Frustrating spins 1/2 on a hexagonal antiprism

All 12 sites have spin s = 1/2. H = Σ J Sᵢ·Sⱼ over 24 bonds:
J = 1 on 1–7, 1–8, 2–8, 2–9, 3–9, 3–10, 4–10, 4–11, 5–11, 5–12, 6–7, 6–12
J = x on 1–2, 1–6, 2–3, 3–4, 4–5, 5–6, 7–8, 7–12, 8–9, 9–10, 10–11, 11–12
As x rises from 0, bound the first point x* at which the ground state's total spin changes.

Bounds are rounded outwards (lower ones down, upper ones up), and the intercepts and slopes of the states' lines are rounded up.

Write H = A + xB. For x ≤ 0, Lieb–Mattis applies to the sublattices {1…6} and {7…12}, of spins 6×1/2 = 3 and 6×1/2 = 3, so S = 0. Let E be the lowest energy with S = 0, and F that of the other 6 sectors. Certified diagonalization (<0.1 s) gives, at x = 0:
S | multiplets | energy ≥ | slope ⟨B⟩ ≤
0 | 132 | −5.388 | 2.254
1 | 297 | −5.032 | 2.092
2 | 275 | −4.071 | 2.093
3 | 154 | −2.652 | 2.410
The 3 sectors left out have energy ≥ −0.919.

Split B into solvable pieces and their symmetry images, with S(…) summing spins:
  0.5 S₁·S(2,6) ≥ −0.5×(1/2)×(1 + 1) = −0.5 [12 images]
Pairs in several pieces get their full J: 2×0.5 = 1 on 1–2 (and pairs equivalent by symmetry). So B ≥ −12×0.5 = −6. By Weyl, F ≥ −5.032 − 6x while E's state at x = 0 gives E ≤ −5.387 + 2.254x, so x* ≥ 0.355/8.254 ≥ 0.0430.

E and F are concave, so they lie above their chords and below their states' lines ⟨A⟩ + x⟨B⟩. The spin holds while one of E's lines is under F's chords, and has changed once one of F's lines is under E's chords.
x = 2: E ≥ −11.315 with line −0.23 − 5.542x, and F ≥ −9.965 (S = 1) with line −0.265 − 4.849x.
  −5.387 + 2.254x minus F's chord is −0.355 at 0 and 9.086 at 2, so x* ≥ 2×0.355/9.441 ≥ 0.075.
x = 1: E ≥ −5.897 with line −0.888 − 5.008x, and F ≥ −5.223 (S = 1) with line −0.762 − 4.46x.
  −5.387 + 2.254x minus F's chord is −0.355 at 0 and 2.09 at 1, so x* ≥ 1×0.355/2.445 ≥ 0.14.
x = 0.5: E ≥ −4.501 with line −4.354 − 0.29x, and F ≥ −4.181 (S = 1) with line −4.757 + 1.153x.
  [0, 0.5] is safe: at worst, where two of E's lines meet at 1.033/2.544, −4.471 < −4.341.
  −4.354 − 0.29x minus F's chord is −0.318 at 0.5 and 0.579 at 1, so x* ≥ 0.5 + 0.5×0.318/0.897 ≥ 0.67.
x = 0.8: E ≥ −5.091 with line −2.712 − 2.972x, and F ≥ −4.452 (S = 1) with line −2.477 − 2.468x.
  [0.5, 0.8] is safe: at worst, where two of E's lines meet at 1.642/2.682, −4.531 < −4.283.
  [0.8, 1] is safe: at worst, where two of E's lines meet at 1.824/2.036, −5.374 < −4.822.
  [1, 2] is safe: at worst, at 1, −5.896 < −5.223.

So S = 0 for every x up to 2, and x* is larger, if it exists. Classical spins start to cant near 0.268. Further diagonalization finds a ground state with S = 0 at x = 3, 5 and 10.